Ground state of 15 particles with the logarithmic repulsion −ln r in a 2D harmonic trap

15 identical classical particles move in 2 dimensions, each with the energy U = ρ²/2 at distance ρ from the centre. Each of the 105 pairs adds v = −ln r, with r the straight-line distance. Enclose the lowest energy E₀ over all configurations.

Bounds, including the cost of any other n, are rounded outwards (lower ones down, upper ones up). Gaps come from the printed bounds, and shares of the gap are rounded so that they add up.

The tangent in r² at r = 3.88 gives v ≥ −0.85584 − 0.033213r² (rounded outwards). As Σ_pairs r² ≤ 15 Σρ², each particle is left with U − 0.498195ρ² ≥ 0, and E₀ ≥ −89.9. A regular 15-gon at ρ = 2.65 has the distances 1.102, 2.156, 3.115, 3.939, 4.59, 5.041, 5.271. Unrounded, they give v = −0.09706, −0.7681, −1.136, −1.371, −1.524, −1.618, −1.662, with U = 3.51125, so E₀ ≤ −69.97.

The best of 600 numerical descents (one mirror line), with its particles grouped by ρ, and with distances and energies from the unrounded positions:
particles | ρ | azimuths φ (°) | nearest r | ΣU | Σv within
4 | 1.234 | 41 131 221 311 | 1.74 to 1.75 | 3.0477 | −4.0362
11 | 2.91 to 3.08 | 0 33 66 98 131 164 196 230 262 294 328 | 1.64 to 1.72 | 49.4523 | −73.5926
Pairs between rows add −48.3226. The total, verified and rounded up, gives E₀ ≤ −73.4514.

Let K(x, x′) = Σ_m K_m(ρ, ρ′) cos m(φ − φ′). If each K_m is a positive semidefinite form in a few functions of ρ, then Σ_ij K, with i = j included, is a sum of squares. Subtracting it and sharing the one-body terms among the pairs gives E₀ ≥ 105 min [v − 2K(x, x′) + W(x) + W(x′)] with W = [U − K(x, x)]/14. With functions adapted to the trial configuration above, a semidefinite program picks K at sampled positions, and the minimum is then bounded rigorously on small cells, and far out by the growth of U. Its dual, the relaxed optimum, is a pair distribution that no configuration need have. The table gives its (uncertified) particle count and mean ρ in zones cut midway between the rows above. Gaps are relative to 15a|v′(a)| = 15.0, with a = 1.65 the median nearest distance.
functions for m = 0, 1, … | relaxed optimum | lower bound | gap | seconds
3 1 1 1 | 6.43 at 1.54, 8.57 at 3.31 | −78.22 | 32% | 5.1
4 2 2 1 1 1 | 3.91 at 1.26, 11.09 at 2.93 | −74.320 | 5.8% | 4.4
5 3 3 3 2 2 1 1 1 | 4.51 at 1.34, 10.49 at 3.02 | −73.565 | 0.76% | 7.0
7 5 5 4 4 3 3 2 2 2 1 1 1 | 4.45 at 1.32, 10.55 at 3.03 | −73.4760 | 0.16% | 7.8
9 7 7 6 6 5 5 4 4 4 3 3 2 2 2 1 1 1 1 | 4.42 at 1.32, 10.58 at 3.03 | −73.4693 | 0.12% | 13

A harmonic costs nothing on a thin ring where its own sum vanishes. On the trial's largest row, the unrounded angles give Σ_ij cos m(φ − φ′) = 3×10⁻⁵, 2×10⁻⁸, 0.0003, 0.03, 4×10⁻⁷, 6×10⁻⁶, 0.1, 0.002, 4×10⁻⁹, 0.003, 120.47, 0.004, 3×10⁻⁶, 0.01 for m = 1 to 14. Of the best kernel's gap of 0.0179 (with shares from unrounded values), 49% is the trial's Σ_ij K, led by m = 0 (39%) and m = 8 (6%). Passing from sampled positions to whole cells loses 23%, and the rest is pairs above the minimum.

The number n of particles with ρ < 2.0625 is 4 in the trial and 4.42 in the best kernel's relaxed optimum. Once n is fixed, pairs with two, one or no particles there can have separate minima. For n = 4 a new kernel gives 6 × (−0.7133757) + 44 × (−0.6998849) + 55 × (−0.6978484) ≥ −73.4569. One more kernel is made for n = 0 to 3 together and one for n = 5 to 15 together (42 s in all), and each n takes the best bound from any kernel, the earlier ones included:
n | E, at least
0 to 1 | −73.2334
2 | −73.2965
3 | −73.3754
4 | −73.4569
5 | −73.4505
6 | −73.3711
7 to 15 | −73.2893
Every ground state thus has n = 4, and any other n costs at least 0.0009 more. In all, −73.4569 ≤ E₀ ≤ −73.4514, a gap of 0.037% against the tangent's 110%.